Pairing of 18 active spin-½ atoms in shells of an isotropic three-dimensional trap: quasi-spin bounds

Above one frozen level, the model keeps four levels at ε = 0, 1, 2, 3 (in model units), with room for Ω = 3, 6, 10, 15 time-reversed pairs. All 18 spin-½ atoms are paired (seniority 0). With p_j pairs in level j, and S₊ = Σ S_j₊ creating a pair in any state,
H = 2 p₂ + 4 p₃ + 6 p₄ − G S₊S₋, G = 0.4.
Bound the lowest energy E in this sector.

Bounds are rounded outwards (lower ones down, upper ones up), and the terms that go into them to the safe side. Gaps come from the printed numbers, unless stated otherwise.

The levels are quasi-spins 3/2, 3, 5, 15/2, with S_j₊S_j₋ = p_j(Ω_j − p_j + 1). The Fermi sea p = (3, 6, 0, 0) gives E ≤ 12 − 0.4·(3·1 + 6·1) = 8.4. The total quasi-spin is ≤ 17, so its Casimir gives S₊S₋ ≤ 9·26 = 234 and E ≥ 12 − 0.4·234 = −81.6. The state φ that attains 234 fills each level to 9/34, and has energy (9/34)·142 − 93.6 ≤ −56.0.

Pair vibrations (RPA). Close the lowest two levels, with nine pairs and energy 12. Let b = S_j₋/√Ω_j above and S_j₊/√Ω_j below. Then b†b is at most the number of excitations and [b, b†] ≤ 1, so Bogoliubov's sum of squares for true bosons, if stable, still bounds H from below. Give the bosons the coupling 0.046, and bound the other 0.354 of G by the Casimir. The modes solve
3/z + 6/(z − 2) + 10/(4 − z) + 15/(6 − z) = 1/0.046.
At z = 2.75 the left side is at most 1.10 + 8.00 + 8.00 + 4.62 < 1/0.046, so this chemical potential is stable, and the roots below that are ≤ 0.16 and 2.75. Their shifts from the closed levels give the zero-point energy, so E ≥ 12 − (0.16 − 0) − (2.75 − 2) − 0.354·234 ≥ −71.8.

Cauchy–Schwarz. With weights w = 0.11, 0.2, 0.31, 0.38 of sum 1, S₊S₋ ≤ Σ S_j₊S_j₋/w_j, so H ≥ Σ f_j(p_j) with convex f_j:
f₁ = −(0.4/0.11) p(4 − p), increments −10.9, −3.6, 3.6
f₂ = 2 p − (0.4/0.2) p(7 − p), increments −10.0, −6.0, −2.0, 2.0, 6.0, 10.0
f₃ = 4 p − (0.4/0.31) p(11 − p), increments −8.9, −6.3, −3.7, −1.2, …, 14.3
f₄ = 6 p − (0.4/0.38) p(16 − p), increments −9.8, −7.7, −5.6, −3.5, …, 19.7
The 9 smallest increments end at −3.7 (next: −3.6) and give p = (1, 2, 3, 3), so E ≥ −10.91 − 16 − 18.97 − 23.06 ≥ −69.0.

Two-level pieces. Write H as a sum of three pieces, each with one step of the spectrum and a share of G, so that E is at least the sum of their minima. With q pairs above level k, a piece is tridiagonal in q, for two quasi-spins that Perron–Frobenius makes maximal.
k | piece | quasi-spins | q | lowest ≥
1 | 2 q − 0.104 S₊S₋ | 3/2, 31/2 | 6 to 9 | −8.68
2 | 2 q − 0.148 S₊S₋ | 9/2, 25/2 | 0 to 9 | −22.55
3 | 2 q − 0.148 S₊S₋ | 19/2, 15/2 | 0 to 9 | −27.99
Piece 1 has diagonal (−4.536, −4.616, −4.28, −3.528) and off-diagonal −0.104·(√525, √768, √621). Shifted by 8.68, its pivots are 4.14, 2.69, 1.32, 0.049 > 0.
Summing all three, E ≥ −59.22.

Barta. No off-diagonal element of H is positive, so E is at least the least local energy Hψ/ψ of any ψ > 0. With the amplitude Π x_j^p_j on each placement of the 9 pairs, Hψ/ψ = Σ 2ε_j p_j − G[9 + (Σ p_j/x_j)(Σ (Ω_j − p_j) x_j)]. For x = 1, 0.857, 0.726, 0.634, the five lowest of the 154 fillings p and the highest are
(0, 0, 9, 0): 36 − 0.4·(9 + 12.397·18.378) ≥ −58.74
(3, 0, 6, 0): 24 − 0.4·(9 + 11.265·17.556) ≥ −58.71
(3, 6, 0, 0): 12 − 0.4·(9 + 10.0012·16.77) ≥ −58.69
(0, 0, 8, 1): 38 − 0.4·(9 + 12.597·18.47) ≥ −58.67
(0, 0, 0, 9): 54 − 0.4·(9 + 14.196·19.206) ≥ −58.66
(0, 6, 0, 3): 30 − 0.4·(9 + 11.7331·17.868) ≥ −57.46
So E ≥ −58.74.

The projected BCS state (S₁₊ + 0.85 S₂₊ + 0.73 S₃₊ + 0.63 S₄₊)⁹|0⟩/9! has a squared norm of about 206327, the t⁹ coefficient of (1 + t)³ (1 + 0.7225 t)⁶ (1 + 0.5329 t)¹⁰ (1 + 0.3969 t)¹⁵. It has ⟨p⟩ ≈ 1.23, 1.98, 2.65, 3.15 and, from unrounded values, Σ 2ε_j⟨p_j⟩ ≤ 33.4363 and ⟨S₊S₋⟩ ≥ 228.6765, so E ≤ 33.4363 − 0.4·228.6765 ≤ −58.034. Barta's least and greatest local energies Hψ/ψ for a converged ψ > 0 (154 components, 20 ms) give −58.035 ≤ E ≤ −58.034, with ⟨p⟩ ≈ 1.22, 1.98, 2.64, 3.16. That upper bound is a gain of 66.434 on the sea, which this projected state matches to these digits.

The column G = 0.4 gives the gap from each lower bound above to −58.034, as a share of that gain. The other two use their own gains, and retuned, unrounded bounds.
method | G = 0.1 | G = 0.4 | G = 1.6 | time
Casimir | 328% | 35% | 7.5% | <1 ms
bosons | 140% | 21% | 4.5% | 70 ms
Cauchy–Schwarz | 68% | 17% | 12% | 80 ms
two-level pieces | 58% | 1.8% | 0.082% | 20 ms
Barta | 38% | 1.1% | 0.045% | 70 ms